Casimir bounds for V₁₀ as a strip of 8 edge-sharing triangles

Sites 1, 2, 3, 8, 9, 10 are V⁴⁺ (s = 1/2); sites 4, 5, 6, 7 are V³⁺ (s = 1). H = Σ J Sᵢ·Sⱼ over 17 bonds (model values, cm⁻¹):
J = 100 on 1–2, 1–3, 2–3, 8–9, 8–10, 9–10
J = 30 on 4–6, 5–7
J = 20 on 2–4, 3–4, 3–5, 6–8, 7–8, 7–9
J = −10 on 4–5, 5–6, 6–7
Bound E₀, the lowest of its 5184 energies, by splitting H into solvable pieces.

Bounds are rounded outwards (lower ones down, upper ones up). Gaps, the slack and its shares come from the printed numbers.

If H is a sum of pieces, E₀ is at least the sum of their lowest eigenvalues. S(A) sums the spins on the sites A, so S(A)² = Σ s(s+1) + 2Σ Sᵢ·Sⱼ. Two such spins of sizes a and b, coupled to c (written a ⊗ b → c), have S(A)·S(B) = [c(c+1) − a(a+1) − b(b+1)]/2. Images are under (1 10)(2 9)(3 8)(4 7)(5 6).

Minimizing each bond, E₀ ≥ −6×100×(1/2)×(1/2 + 1) − 6×20×(1/2)×(1 + 1) − 3×10×1×1 − 2×30×1×(1 + 1) = −720. That would need S₃·S(1,2,4,5) = −2×0.75 − 2×1 = −3.5, below its minimum −2.

A star is a site with some of its neighbours. A linear program shares the couplings among stars:
  20 S₃·S(1,2,4,5) ≥ −20×(1/2)×(3 + 1) = −40; likewise S₈·S(6,7,9,10)
  20 S₂·S(1,3,4) ≥ −20×(1/2)×(2 + 1) = −30; likewise S₉·S(7,8,10)
  50 S₁·S(2,3) ≥ −50×(1/2)×(1 + 1) = −50; likewise S₁₀·S(8,9)
  30 S₂·S(1,3) ≥ −30×(1/2)×(1 + 1) = −30; likewise S₉·S(8,10)
  30 S₃·S(1,2) ≥ −30×(1/2)×(1 + 1) = −30; likewise S₈·S(9,10)
  −10 S₄·S₅ ≥ −10×1×1 = −10; likewise S₆·S₇
  30 S₄·S₆ ≥ −30×1×(1 + 1) = −60; likewise S₅·S₇
  −10 S₅·S₆ ≥ −10×1×1 = −10
Pairs in several pieces get their full J: 50 + 30 + 20 = 100 on 1–2, 1–3; 2×30 + 2×20 = 100 on 2–3 (and pairs equivalent by symmetry). So E₀ ≥ −2×40 − 2×30 − 2×50 − 2×30 − 2×30 − 2×10 − 2×60 − 10 = −510. No weights do better: ⟨Sᵢ·Sⱼ⟩ = −0.5 on 1–2, 1–3, 2–3, 2–4, 3–4, 3–5, 6–8, 7–8, 7–9, 8–9, 8–10, 9–10; 1 on 4–5, 5–6, 6–7; −2 on 4–6, 5–7 obeys all such inequalities at this energy. But it makes S(1,2,3)² = 2.25 + 2×(−3×0.5) = −0.75, below its minimum 0.75.

Adding triangles:
  20 S₄·S(2,3,6) ≥ −20×1×(2 + 1) = −60; likewise S₇·S(5,8,9)
  50 S(1,2,3)² ≥ 50×(1/2)×(3/2) = 37.5; likewise S(8,9,10)²
  10 S₅·S(3,7) ≥ −10×1×(3/2 + 1) = −25; likewise S₆·S(4,8)
  10 S₃·S₅ ≥ −10×(1/2)×(1 + 1) = −10; likewise S₆·S₈
  −10 S₄·S₅ ≥ −10×1×1 = −10; likewise S₆·S₇
  −10 S₅·S₆ ≥ −10×1×1 = −10
Pairs in several pieces get their full J: 2×10 = 20 on 3–5; 20 + 10 = 30 on 4–6 (and pairs equivalent by symmetry). Subtract the squares' s(s+1) terms, 300×0.75 = 225. So E₀ ≥ −2×60 + 2×37.5 − 2×25 − 2×10 − 2×10 − 10 − 225 = −370. Bicliques such as S(1,4)·S(2,3) gain nothing.

S(A)², S(B)² and S(A)·S(B) commute, so mixed pieces are solvable too, bonded or not:
  5 S₃·S(1,4,5) ≥ −5×(1/2)×(5/2 + 1) = −8.75; likewise S₈·S(6,7,10)
  15 S₄·S(2,3,6) + 2.5 S(2,3,6)² is least at 1 ⊗ 2 → 1: 15×(−3) + 2.5×6 = −30 [2 images]
  −5 S₅·S(4,6,8) + 2.5 S(4,6,8)² is least at 1 ⊗ 1/2 → 3/2: −5×0.5 + 2.5×0.75 = −0.625 [2 images]
  47.5 S(1,2,3)² ≥ 47.5×(1/2)×(3/2) = 35.625; likewise S(8,9,10)²
  5 S₂·S(1,4) ≥ −5×(1/2)×(3/2 + 1) = −6.25; likewise S₉·S(7,10)
  5 S(3,5,7)² ≥ 5×(1/2)×(3/2) = 3.75; likewise S(4,6,8)²
  −5 S₂·S₆ ≥ −5×(1/2)×1 = −2.5; likewise S₅·S₉
  −15 S₃·S₇ ≥ −15×(1/2)×1 = −7.5; likewise S₄·S₈
  −5 S₄·S₅ ≥ −5×1×1 = −5; likewise S₆·S₇
Pairs in several pieces get their full J: 95 + 5 = 100 on 1–2, 1–3, 2–3; 15 + 5 = 20 on 2–4, 3–4; 5 − 5 = 0 on 2–6, 3–6; 10 + 2×5 = 20 on 3–5; 10 + 5 − 15 = 0 on 3–7; −2×5 = −10 on 4–5, 5–6; 15 + 10 + 5 = 30 on 4–6 (and pairs equivalent by symmetry). Subtract the squares' s(s+1) terms, 310×0.75 + 35×2 = 302.5. So E₀ ≥ −2×8.75 − 2×30 − 2×0.625 + 2×35.625 − 2×6.25 + 2×3.75 − 2×2.5 − 2×7.5 − 2×5 − 302.5 = −345.

Any state's mean energy bounds E₀ from above. A collinear state with 2, 3, 6, 7, 10 down frustrates 2–3, 5–6, 8–9 and gives −2×30 − 4×25 − 8×10 + 10 + 2×25 = −180. In a coupled state Sᵢ acts as gᵢS(A) (projection theorem), with g = 1 at first. Joining A to B adds the energy K times the product S(A)·S(B), where K = Σ J gᵢgⱼ over the bonds between them:
  Align S(3,7) to 3/2: g = 1/3 for s = 1/2 and 2/3 for s = 1.
  Align S(4,8) to 3/2: g = 1/3 for s = 1/2 and 2/3 for s = 1.
  S₁ with S₂, 1/2 ⊗ 1/2 → 0: product (0 − 0.75 − 0.75)/2 = −0.75, K = 100, energy −75.
  S₉ with S₁₀, 1/2 ⊗ 1/2 → 0: product (0 − 0.75 − 0.75)/2 = −0.75, K = 100, energy −75.
  S(3,7) with S₅, 3/2 ⊗ 1 → 1/2: product (0.75 − 3.75 − 2)/2 = −2.5, K = 20×(1/3) + 30×(2/3) = 80/3, energy −200/3; g scales by (3.75 − 2.5)/0.75 = 5/3 and −2/3.
  S(3,5,7) with S(4,8), 1/2 ⊗ 3/2 → 1: product (2 − 0.75 − 3.75)/2 = −1.25, K = 20×(5/9)×(2/3) − 10×(−2/3)×(2/3) + 20×(1/3)×(10/9) = 520/27, energy −650/27; g scales by (0.75 − 1.25)/2 = −1/4 and 5/4.
  S(3,4,5,7,8) with S₆, 1 ⊗ 1 → 0: product (0 − 2 − 2)/2 = −2, K = 30×(5/6) − 10×(1/6) − 10×(−5/18) + 20×(5/12) = 310/9, energy −620/9.
So E₀ ≤ −2×75 − 200/3 − 650/27 − 620/9 = −8360/27, with S = 0.

method | certified E₀ | relative gap to −322.02
17 bonds | ≥ −720.00 | 124%
+ 76 stars | ≥ −510.00 | 58%
+ 8 triangles | ≥ −370.00 | 15%
+ 7 bicliques | ≥ −370.00 | 15%
18 pieces as above | ≥ −345.00 | 7.1%
SDP, ⟨O†O⟩ ≥ 0 for O linear in the spins (25 moments, <0.1 s) | ≥ −467.44 | 45%
SDP, O quadratic (431 moments, 0.3 s) | ≥ −323.86 | 0.57%
collinear | ≤ −180.00 | 44%
coupled | ≤ −309.62 | 3.9%
diagonalization (blocks ≤ 276, <0.1 s) | −322.03 to −322.02 | 0

Uncertified ⟨Sᵢ·Sⱼ⟩, averaged over images, in the ground state (coupled state in brackets): −0.656 (−0.750) on 1–2, −0.265 (0.000) on 1–3, 0.179 (0.000) on 2–3, −0.393 (0.000) on 2–4, −0.575 (−0.463) on 3–4, −0.689 (−0.833) on 3–5, 0.682 (0.556) on 4–5, −1.682 (−1.667) on 4–6, −0.729 (−0.333) on 5–6. The last split's slack, −322.02 + 345 = 22.98, divides among its pieces by how far their means in that state (from unrounded correlations) exceed their minima:
piece | mean | minimum | share with images
15 S₄·S(2,3,6) + 2.5 S(2,3,6)² | −26.9 | −30 | 27%
−5 S₄·S₅ | −3.4 | −5 | 14%
−5 S₂·S₆ | −1.25 | −2.5 | 11%
5 S₃·S(1,4,5) | −7.65 | −8.75 | 10%
−5 S₅·S(4,6,8) + 2.5 S(4,6,8)² | 0.43 | −0.625 | 9%
−15 S₃·S₇ | −6.47 | −7.5 | 9%
5 S₂·S(1,4) | −5.25 | −6.25 | 9%
47.5 S(1,2,3)² | 36.36 | 35.625 | 6%
5 S(3,5,7)² | 4.35 | 3.75 | 5%

Diagonalization finds S = 0 for the ground state. It puts other total spins, led by 1, above −307.14, so at least 14.88 cm⁻¹ higher.